Seven quantum particles joined as a network of 9 bonds: bounds from springs

Seven distinguishable particles of mass 1, except that numbers 2, 3 and 7 have mass 10, move in the two-dimensional continuum at zero total momentum. They are bonded along 15, 16, 24, 25, 34, 35, 47, 56, 57, and H = Σpᵢ²/2mᵢ + Σ_bonds v(r), with ħ = 1. Bound the ground-state energy E for v = −1/r and v = r^(3/2).

Bounds are rounded outwards (lower ones down, upper ones up), and the constants in their formulas in the safe direction. Percentages come from the printed numbers.

If the kinetic energy is at least Σap², with each p conjugate to its bond, then E is at least the sum of the lowest levels e(a) of ap² + v. The naive split divides each particle's 1/2m equally among its bonds. Any springs kr²/2 on the bonds give a split that wastes nothing: if their ground state has ⟨r²⟩ = D on a bond, then a = kD²/2 and p = Σₗ⟨rₗ·r⟩pₗ/⟨r²⟩ (optimized Hall–Post). In the tables D, a and e are rounded down in turn, and sums count each bond of a row. For k = 1 the normal modes' z = ω² solve (5z − 1)²(z − 3)(5z³ − 46z² + 111z − 51) = 0, and are 0.200, 0.200, 0.598, 3, 3.10, 5.50, so Σω = ΣD ≈ 7.506.
bonds | naive a | D | a
15, 56 | 1/4 + 1/10 = 7/20 | 1.060548 | 0.562381
16 | 1/4 + 1/4 = 1/2 | 1.154700 | 0.666666
24, 34, 47 | 1/40 + 1/6 = 23/120 | 0.735864 | 0.270747
25, 35, 57 | 1/40 + 1/10 = 1/8 | 0.674238 | 0.227298

For v = −1/r, scaling gives e(a) = −1/a. The best springs obey k ∝ 1/D^(3/2), solved by iteration (0.06 s) and rounded.
bond | naive e | e at k = 1 | tuned k | D | a | e
15 (×2) | −2.858 | −1.779 | 0.15 | 2.5814 | 0.4997 | −2.002
16 | −2.000 | −1.501 | 0.096 | 3.4199 | 0.5613 | −1.782
24 (×3) | −5.218 | −3.694 | 0.92 | 0.7639 | 0.2684 | −3.726
25 (×3) | −8.000 | −4.400 | 1 | 0.7214 | 0.2602 | −3.844
Summing over bonds gives E ≥ −47.370 (naive), −29.341 (k = 1) and −28.496 (tuned k). Parabolas α + 7.02 kr²/2 that touch v lie above it, so envelope theory gives Σα + Σω ≤ −21.363 + 5.376 × √7.02, and E ≤ −7.119. A Gaussian with variances sD has ⟨H⟩ ≤ 1.3440/s − 10.966/√s, so E ≤ −22.368 at s = 0.0601. Write it as exp(−ρ²/4s). Any function of this hyperradius ρ sees at most −0.44800∇² − 35.553/ρ in 12 dimensions, the operator that reproduces those terms, so E ≤ −23.317.
Thus −28.496 ≤ E ≤ −23.317. Relative to the best upper bound, the three splits fall short by 103%, 26% and 22%, and the envelope misses by 69%. Tuning the springs closes 14% of the gap left at k = 1.

For v = r^(3/2), scaling gives e(a) ≥ 1.88446 a^(3/7). The best springs obey k ∝ 1/D^(1/4), solved by iteration (0.06 s) and rounded.
bond | naive e | e at k = 1 | tuned k | D | a | e
15 (×2) | 1.201 | 1.47250 | 0.88 | 1.126066 | 0.557930 | 1.46750
16 | 1.400 | 1.58386 | 0.86 | 1.240347 | 0.661538 | 1.57863
24 (×3) | 0.928 | 1.07646 | 0.98 | 0.742572 | 0.270192 | 1.07551
25 (×3) | 0.772 | 0.99871 | 1 | 0.679132 | 0.230610 | 1.00492
Summing over bonds gives E ≥ 8.902 (naive), 10.75437 (k = 1) and 10.75492 (tuned k). Parabolas α + 1.77 kr²/2 that touch v lie above it, so envelope theory gives Σα + Σω ≤ 1.628 + 7.270 × √1.77, and E ≤ 11.301. A Gaussian with variances sD has ⟨H⟩ ≤ 1.81729/s + 12.3743 s^(3/4), so E ≤ 10.7663 at s = 0.394. Functions of its hyperradius see at most −0.605764∇² + 1.94905 ρ^(3/2) in 12 dimensions, so E ≤ 10.7634.
Thus 10.75492 ≤ E ≤ 10.7634. Relative to the best upper bound, the three splits fall short by 17%, 0.084% and 0.079%, and the envelope misses by 5.0%. Tuning the springs closes 6% of the gap left at k = 1.